Casimir inequalities for a spin-(½, ½, ½, 5/2, ½) Heisenberg strip with five sites and one hexagon per cell

Each cell n ∈ ℤ has spins aₙ, bₙ, cₙ, dₙ and fₙ of lengths ½, ½, ½, 5/2 and ½ (ħ = 1), and

H = Σₙ [3 (aₙ·bₙ + fₙ·aₙ₊₁) + 2 (aₙ·cₙ + cₙ·aₙ₊₁ + bₙ·dₙ + dₙ·fₙ)].

Bound the ground-state energy per cell, e, in exact rationals by adding angular momenta.

Bounds and percentage ranges are rounded outwards (lower ends down, upper ends up), but a fraction's decimal after ≈ is rounded to the nearest. The gap and percentages come from the printed bounds.

Averaged over n, let x = ⟨aₙ·bₙ + fₙ·aₙ₊₁⟩/2, y = ⟨aₙ·cₙ + cₙ·aₙ₊₁⟩/2 and z = ⟨bₙ·dₙ + dₙ·fₙ⟩/2, so that e = 6x + 4y + 4z. A block here is two groups of spins, with one coupling inside each and one between them. The pairs in a group of total length A add up to [A(A + 1) − Σs(s + 1)]/2, and groups of lengths A ≥ B have a scalar product in [−B(A + 1), AB]. A block's lowest level, averaged over its images under the lattice's symmetries, is a linear inequality on the means, and a linear program combines these.

Single bonds give x ≥ −3/4, y ≥ −3/4 and z ≥ −7/4, so e ≥ −9/2 − 3 − 7 = −29/2 = −14.5.

Blocks of three spins:
- a₂·(f₁ + b₂) ≥ −½×(1 + 1), so x ≥ −1/2 (the last optimum had −3/4).
- f₁·(d₁ + a₂) ≥ −½×(3 + 1), so x + z ≥ −2 (was −5/2).
- c₁·(a₁ + a₂) ≥ −½×(1 + 1), so y ≥ −1/2 (was −3/4).
Then e = 2x + 4(x + z) + 4y ≥ −1 − 8 − 2 = −11. An optimal point is x = −1/2, y = −1/2, z = −3/2.

Blocks of four spins:
- a₂·(c₁ + f₁ + c₂) ≥ −½×(3/2 + 1), so x + 2y ≥ −5/4 (was −3/2).
Then e = 2(x + 2y) + 4(x + z) ≥ −5/2 − 8 = −21/2 = −10.5. An optimal point is x = −1/4, y = −1/2, z = −7/4. Such blocks of five or six gain nothing in x, y and z alone.

All two-group blocks of up to six among seven consecutive spins (ordered a₁, b₁, c₁, d₁, f₁, a₂, …), with 19 unknowns, stay at −21/2.

From above, take products of blocks in which two groups at full length are coupled to their least total spin. The projection theorem gives the moments, and a bond between blocks has their product. Periods of 1 and 2 cells were searched.
- Single spins, repeated every cell: point a₁, d₁ up and b₁, c₁, f₁ down. Then x = −1/4, y = −1/4 and z = −5/4, so e ≤ −15/2 = −7.5.
- Pairs, repeated every cell: couple d₁ with f₁ to total spin 2, pointing up, so that ⟨d₁·f₁⟩ = −7/4, ⟨dᶻ₁⟩ = 7/3 and ⟨fᶻ₁⟩ = −1/3; point a₁ up and b₁, c₁ down. Then x = (−1/4 − 1/6)/2 = −5/24, y = −1/4 and z = (−7/4 − 7/6)/2 = −35/24, so e ≤ −97/12 ≈ −8.0833.
- Up to five spins, repeated every two cells: couple a₁ + d₁ + a₂ (spin 7/2) with b₁ + f₁ (spin 1) to total spin 5/2, pointing up, so that, for example, ⟨b₁·d₁⟩ = −45/28, ⟨a₁·b₁⟩ = −9/28, ⟨dᶻ₁⟩ = 225/98, ⟨aᶻ₁⟩ = 45/98 and ⟨bᶻ₁⟩ = −5/14; couple d₂ with b₂ + f₂ (spin 1) to total spin 3/2, pointing up, so that, for example, ⟨b₂·d₂⟩ = −7/4, ⟨dᶻ₂⟩ = 21/10 and ⟨bᶻ₂⟩ = −3/10; point c₁, c₂ down. Then x = (−2×9/28 − 2×27/196)/4 = −45/196, y = −45/196 and z = (−2×45/28 − 2×7/4)/4 = −47/28, so e ≤ −883/98 ≈ −9.0102.

Numerically, locally translation-invariant density matrices on 9 spins certify e ≥ −10.001 (2 s for the best cluster tried), and a matrix-product state of bond dimension 32 certifies e ≤ −9.913 (1 s). The gap between the rational bounds −21/2 and −883/98 is 1.49, about 15% of |e| ≈ 9.913. By the numerical bounds, the rational lower bound's own error is 33 to 40% of that gap.

The matrix-product state has x = −0.291, y = −0.376 and z = −1.666 (uncertified). Its excess over −21/2 is the sum of each inequality's slack times its multiplier:

inequality | slack | multiplier | product
x + 2y ≥ −5/4 | 0.207 | 2 | 0.414
x + z ≥ −2 | 0.043 | 4 | 0.172

These products, from the rounded means, add up to 0.586.

With coupling J on the y and z bonds, e = 6x + 2Jy + 2Jz. Other blocks then matter too:
- a₂·(f₁ + b₂ + c₂) ≥ −½×(3/2 + 1), so 2x + y ≥ −5/4.
- a₂·(c₁ + f₁ + b₂ + c₂) ≥ −½×(2 + 1), so x + y ≥ −3/4.

J | optimal x, y, z | e ≥
0 to 3/2 | −1/2, −1/4, −3/2 | −3 − (7/2)J
3/2 to 12 | −1/4, −1/2, −7/4 | −3/2 − (9/2)J